Seven neutrons in the 0k17/2 shell with a Gaussian force: bounds on the lowest I = 1/2 level

Seven neutrons occupy one j = 17/2 orbit, a finite basis of 18 states. In MeV,
H = −2 n₀ − 1.35 n₂ − 0.77 n₄ − 0.48 n₆ − 0.34 n₈ − 0.25 n₁₀ − 0.19 n₁₂ − 0.15 n₁₄ − 0.13 n₁₆,
where n_J counts the pairs of angular momentum J = 0, 2, …, 16. The pair energies come, scaled and rounded, from an attraction ∝ exp(−r²/μ²) that acts only in even partial waves, with μ = 1 in units of the oscillator length. Bound E, the lowest of the eight levels with total spin I = 1/2.

Bounds are rounded outwards (lower ones down, upper ones up), and the certificate's collected terms down. Gaps and percentages come from the printed numbers.

⟨H⟩ depends only on the mean n_J ≥ 0, so minimizing it under any conditions that every state obeys bounds E from below. There are 7·6/2 = 21 pairs, so E ≥ 21·(−2) = −42. Written as a sum over pairs, I² fixes X = 6 n₂ + 20 n₄ + 42 n₆ + 72 n₈ + 110 n₁₀ + 156 n₁₂ + 210 n₁₄ + 272 n₁₆ at I(I + 1) + 7·5·j(j + 1) = 3/4 + 11305/4 = 2827. These sum rules give −22.57, at n₀ ≈ 10.61 and n₁₆ ≈ 10.39.

The square of the rank-k multipole operator (k = 2, …, 17) can't be negative. Recoupled into pairs, it is G_k = 7 + 2 Σ R_k(J) n_J ≥ 0, with R_k(J) = −18{17/2 17/2 J; 17/2 17/2 k} (a 6j symbol). With v particles unpaired (the seniority), the quasi-spin Casimir gives n₀ = (7 − v)(13 − v)/36. The levels divide into 3 with v = 5 and 5 with v = 7, so n₀ ≤ 4/9.

Of these 17 inequalities the minimum violates nine. Each step imposes the violated one that raises the bound most. Only the closest runners-up are named, and bounds come from the unrounded minima.
1. G₁₇ ≈ 7 − 2 n₀ − 1.4316 n₂ − 0.6507 n₄ − 0.1839 n₆ − 0.0311 n₈ − 0.003 n₁₀ − 0.0001 n₁₂ − 3×10⁻⁶ n₁₄ − 2×10⁻⁸ n₁₆ is −14.2 there. Imposing G₁₇ ≥ 0 gives E ≥ −11.07, at n₀ ≈ 3.35, n₈ ≈ 9.87 and n₁₆ ≈ 7.78. In its place, G₃ (which was −19) would give −14.00, G₇ (which was −19) would give −15.73 and n₀ ≤ 4/9 would give −16.24.
2. Imposing n₀ ≤ 4/9 gives E ≥ −10.38, at n₀ = 4/9, n₂ ≈ 3.2005, n₆ ≈ 8.3165 and n₁₆ ≈ 9.0386. In its place, G₁₅ (which was −6.0) would give −10.68, G₇ (which was −8.9) would give −10.83 and G₅ (which was −6.9) would give −10.98.
3. G₄ = 7 + (14212 n₀ + 9229 n₂ + 763 n₄ − 5474 n₆ − 5126 n₈ + 935 n₁₀ + 5489 n₁₂ + 440 n₁₄ − 6256 n₁₆)/7106 is −2.32 there. Imposing G₄ ≥ 0 gives E ≥ −10.31, at n₀ = 4/9, n₂ ≈ 4.075, n₆ ≈ 0.1086, n₈ ≈ 8.276 and n₁₆ ≈ 8.096. In its place, G₃ (which was −0.89) would give −10.37.
4. G₇ ≈ 7 − 2 n₀ − 0.2706 n₂ + 0.8762 n₄ − 0.1587 n₆ − 0.5775 n₈ + 0.556 n₁₀ − 0.1241 n₁₂ − 0.1484 n₁₄ − 0.4522 n₁₆ is −3.45 there. Imposing G₇ ≥ 0 gives E ≥ −10.31, at n₀ = 4/9, n₂ ≈ 3.314, n₆ ≈ 7.406, n₈ ≈ 0.1422, n₁₂ ≈ 1.300 and n₁₆ ≈ 8.394. In its place, G₅ (which was −5.3) would give −10.31.
5. G₃ = 7 − (9044 n₀ + 7091 n₂ + 3241 n₄ − 994 n₆ − 3766 n₈ − 3595 n₁₀ − 329 n₁₂ + 3640 n₁₄ + 1904 n₁₆)/4522 is −0.779 there. Imposing G₃ ≥ 0 gives E ≥ −10.31, at n₀ = 4/9, n₂ ≈ 3.433, n₆ ≈ 6.317, n₈ ≈ 1.071, n₁₀ ≈ 0.5836, n₁₂ ≈ 0.7692 and n₁₆ ≈ 8.381. In its place, G₁₂ (which was −1.1) would give −10.31.
6. G₅ ≈ 7 − 2 n₀ − 0.983 n₂ + 0.4206 n₄ + 0.8345 n₆ + 0.0042 n₈ − 0.7209 n₁₀ − 0.0181 n₁₂ + 0.707 n₁₄ − 0.9303 n₁₆ is −0.219 there. Imposing G₅ ≥ 0 gives E ≥ −10.27, at n₀ = 4/9, n₂ ≈ 3.39, n₆ ≈ 6.44, n₈ ≈ 0.994, n₁₀ ≈ 0.514, n₁₂ ≈ 0.873 and n₁₆ ≈ 8.35.
Now all 17 hold, and G₁₇ is no longer tight. For a certificate, subtract the conditions with rounded multipliers, collect terms, and give all 21 pairs the lowest coefficient:
H ≥ H − 0.2931 (4/9 − n₀) − 0.03486 G₄ − 0.04256 G₇ − 0.2913 G₃ − 0.1576 G₅ − 0.003614 (X − 2827)
≥ 6.4022 − 0.7937 n₀ − 0.7938 n₂ − 0.7409 n₄ − 0.7938 n₆ − 0.7938 n₈ − 0.7938 n₁₀ − 0.7938 n₁₂ − 0.7818 n₁₄ − 0.7939 n₁₆
≥ 6.4022 − 21·0.7939 ≥ −10.27.
Leaving out one group at a time, the linear program falls to −15.47 without the odd-rank G_k, to −10.63 without seniority and to −10.32 without the even-rank G_k.

Trial states in this sector bound E from above. One of greatest G₂, with n_J ≈ 0.08, 1.58, 1.91, 2.69, 2.59, 2.62, 1.85, 2.99, 4.69, gives E ≤ −8.00. The best I = 1/2 vector in 1,117 determinants (0.3 s), with n_J ≈ 0.06, 1.77, 1.91, 2.31, 2.52, 2.77, 2.04, 3.17, 4.45, gives E ≤ −8.07. The best vector's excess of 2.20 MeV over −10.27 comes from the certificate's terms (multiplier times value in the unrounded state), led by 0.2913·3.28 for G₃ (43%), 0.1576·3.95 for G₅ (28%), 0.04256·5.05 for G₇ (10%), 0.03486·4.23 for G₄ (7%) and 0.2931·0.386 for (4/9 − n₀) (5%).

For O of the form a†a†a† (T1) or a†a†a (T2), the three-body terms of O†O + OO† ≥ 0 cancel, which leaves 46 matrix conditions on the n_J, of size ≤ 9. Step 6 violates 31, above all T2 at rank 11/2. That one implies −2 n₀ + 13 n₂ + 26 n₄ + 22 n₆ + 18 n₈ + 14 n₁₀ + 13 n₁₂ + 89 n₁₄ − 66 n₁₆ ≥ 0, where step 6 has −330, and this cut alone gives −10.15. With all 46, a minimum (uncertified) has n_J ≈ 0.44, 2.67, 1.33, 2.53, 2.39, 2.00, 1.45, 2.66, 5.52.
conditions | E ≥ | gap | time
sum rules | −22.57 | 848% | <1 ms
linear program | −10.27 | 129% | 2 ms
+ T1 | −10.10 | 119% | 40 ms
+ T2 | −9.44 | 80% | 0.1 s
Gaps to the upper bound are shares of the 1.71 MeV of binding below −6.36, the mean energy of all states. So −9.44 ≤ E ≤ −8.07 MeV, with the lower bound from the T2 row, whose own certificate isn't printed.

Nearby spins have these numbers of levels, two lower bounds and upper bound.
I | levels | linear program | + T1, T2 | E ≤
1/2 | 8 | −10.27 | −9.44 | −8.07
3/2 | 16 | −10.44 | −9.76 | −8.16
5/2 | 24 | −10.43 | −9.75 | −8.27
7/2 | 31 | −10.40 | −9.73 | −8.44
9/2 | 38 | −10.37 | −9.70 | −8.61
11/2 | 43 | −10.33 | −9.66 | −8.93
13/2 | 49 | −10.28 | −9.62 | −9.13
15/2 | 52 | −10.22 | −9.57 | −9.32
A further trial vector, of unrestricted spin, puts the ground state at or below −9.54. Run on all 38 possible spins, listed or not, the linear program leaves I ≤ 29/2 for it, the least bound among the rest being −9.52 at I = 31/2. Adding T1 and T2 leaves 3/2 ≤ I ≤ 17/2, the least bound among the rest being −9.52 at I = 31/2, where only the linear program was run.